Glauber dynamics of the Ising model with mixed couplings on the centred square lattice

Every site of the centred square lattice (each corner site has 4 axial bonds and 4 diagonal bonds; each centre site has 4 diagonal bonds) has a spin + or −. A configuration's weight has a factor 5/6 per axial bond with equal spins and 5/4 per diagonal bond with equal spins. At rate 1 each site is redrawn given the rest. Bound the generator's least nonzero decay rate Δ, for all large periodic systems whose sides are multiples of 6 cells.

All bounds and ranges are rounded outwards (lower limits down, upper ones up). The percentage width comes from the printed bounds.

Dobrushin's bound. A one-site difference between two coupled copies heals at rate 1. It spreads to a neighbour no faster than its influence, the total variation by which it changes that neighbour's law. So Δ ≥ 1 − Σ influence. Throughout, outside neighbours are treated as independent, even if shared or adjacent, which only adds cases. A site's law, as one neighbour (the partner) changes, with one row for each value of its odds:
other neighbours | odds +:− without the partner | P(+) if the partner is +, − | influence (decimals rounded up)
corner site, axial bond (largest only):
axial +++, diagonal +++− | 3125:3456 | 15625/36361, 625/1201 | 0.0907
axial ++−, diagonal +++− | 125:96 | 625/1201, 25/41 | 0.0894
axial ++−, diagonal ++−− | 5:6 | 25/61, 1/2 | 11/122
axial +−−, diagonal ++−− | 6:5 | 1/2, 36/61 | 11/122
axial −−−, diagonal +−−− | 3456:3125 | 576/1201, 20736/36361 | 0.0907
corner site, diagonal bond (largest only):
axial ++++, diagonal +++ | 78125:82944 | 390625/722401, 15625/36361 | 0.1111
axial +++−, diagonal ++− | 125:144 | 625/1201, 25/61 | 0.1106
axial ++−−, diagonal ++− | 5:4 | 25/41, 1/2 | 9/82
axial +−−−, diagonal +−− | 144:125 | 36/61, 576/1201 | 0.1106
axial −−−−, diagonal −−− | 82944:78125 | 20736/36361, 331776/722401 | 0.1111
centre site, diagonal bond:
diagonal +++ | 125:64 | 625/881, 25/41 | 0.0997
diagonal ++− | 5:4 | 25/41, 1/2 | 9/82
diagonal +−− | 4:5 | 1/2, 16/41 | 9/82
diagonal −−− | 64:125 | 16/41, 256/881 | 0.0997
With the largest influences rounded up, weighting corner and centre sites 3:2 multiplies each term by the neighbour's weight over the site's, and 1 − max(4·0.0907 + (8/3)·9/82, 6·0.1111) gives Δ ≥ 0.3334.

Pairs. Minus the generator is a sum H of projectors hₓ = 1 − (conditional average over site x), which commute unless adjacent, so H² ≥ H + Σ{h,h′} over bonds. Also {h,h′} ≥ −c(th + h′/t) for any t > 0, with c the two sites' maximal correlation given the rest. The largest distinct values:
bond | their odds without each other | joint weights | c²
axial | 3125:3456, 3125:3456 | [[9765625,12960000], [12960000,11943936]] | 0.00822
axial | 3125:3456, 125:96 | [[390625,360000], [518400,331776]] | 0.00810
axial | 3125:3456, 5:6 | [[15625,22500], [20736,20736]] | 0.00818
axial | 5:6, 5:6 | [[25,36], [36,36]] | 396²/(61·72·61·72) = 0.00813
diagonal | 78125:82944, 5:4 | [[390625,250000], [331776,331776]] | 0.01218
diagonal | 3125:2304, 5:4 | [[15625,10000], [9216,9216]] | 0.01192
diagonal | 125:144, 5:4 | [[625,400], [576,576]] | 129600²/(1025·1152·1201·976) = 0.01214
diagonal | 5:4, 5:4 | [[25,16], [16,16]] | 144²/(41·32·41·32) = 81/6724
So c ≤ 0.0907 on axial bonds and 0.1104 on diagonal bonds. Then weighting corner and centre sites 3:2 multiplies each term by the neighbour's weight over the site's, and 1 − max(4·0.0907 + (8/3)·0.1104, 6·0.1104) gives Δ ≥ 0.3376.

Clusters. A semidefinite program shares the products in H² among the bonds and the connected sets of k sites, so that each set's Σb{h,h′} + Σah is ≥ 0 for every boundary. Then Δ ≥ 1 − Σa, summed over the sets that contain a site.
k | shapes | boundary cases | Δ ≥ (each a constant) | Δ ≥ (each a depends on the neighbours) | unknowns in the latter | seconds
2 | 2 | 290 | 0.341 | 0.363 | 88 | 0.1
3 | 5 | 5908 | 0.640 | 0.653 | 471 | 16
Without the positive products of non-neighbours, k = 3 gives 0.652.

Upper bound. Δ ≤ ⟨H²⟩/⟨H⟩ for any test function. Take Σεₓuₓ, with u = 1, −1 on +, − and ε having phases in multiples of π/3 whose differences have mean cosine −1 on axial bonds and 0 on diagonal bonds (averaging over the pattern's symmetric images gives every such bond that mean), of size 4:1 on corner and centre sites. With dₓ = hₓuₓ, the ratio is 1 + 2Σ_bonds Re(ε*ε′)⟨dd′⟩/Σ_sites |ε|²⟨d²⟩. Each average lies between its extremes over all boundary conditions of a surrounding patch:
patch | ⟨d²⟩ corner | ⟨d²⟩ centre | ⟨dd′⟩ axial | ⟨dd′⟩ diagonal | Δ ≤
14 sites (0.08 s) | 0.925 to 0.938 | 0.954 to 0.962 | 0.0782 to 0.0806 | −0.102 to −0.099 | 0.687
20 sites (1 s) | 0.932 to 0.937 | 0.958 to 0.96 | 0.0792 to 0.0802 | −0.1009 to −0.1002 | 0.683
Per cell, the last is 1 + (−64·0.0792)/(16·0.937 + 0.96). So 0.653 ≤ Δ ≤ 0.683, a width of 4.4% of the upper bound.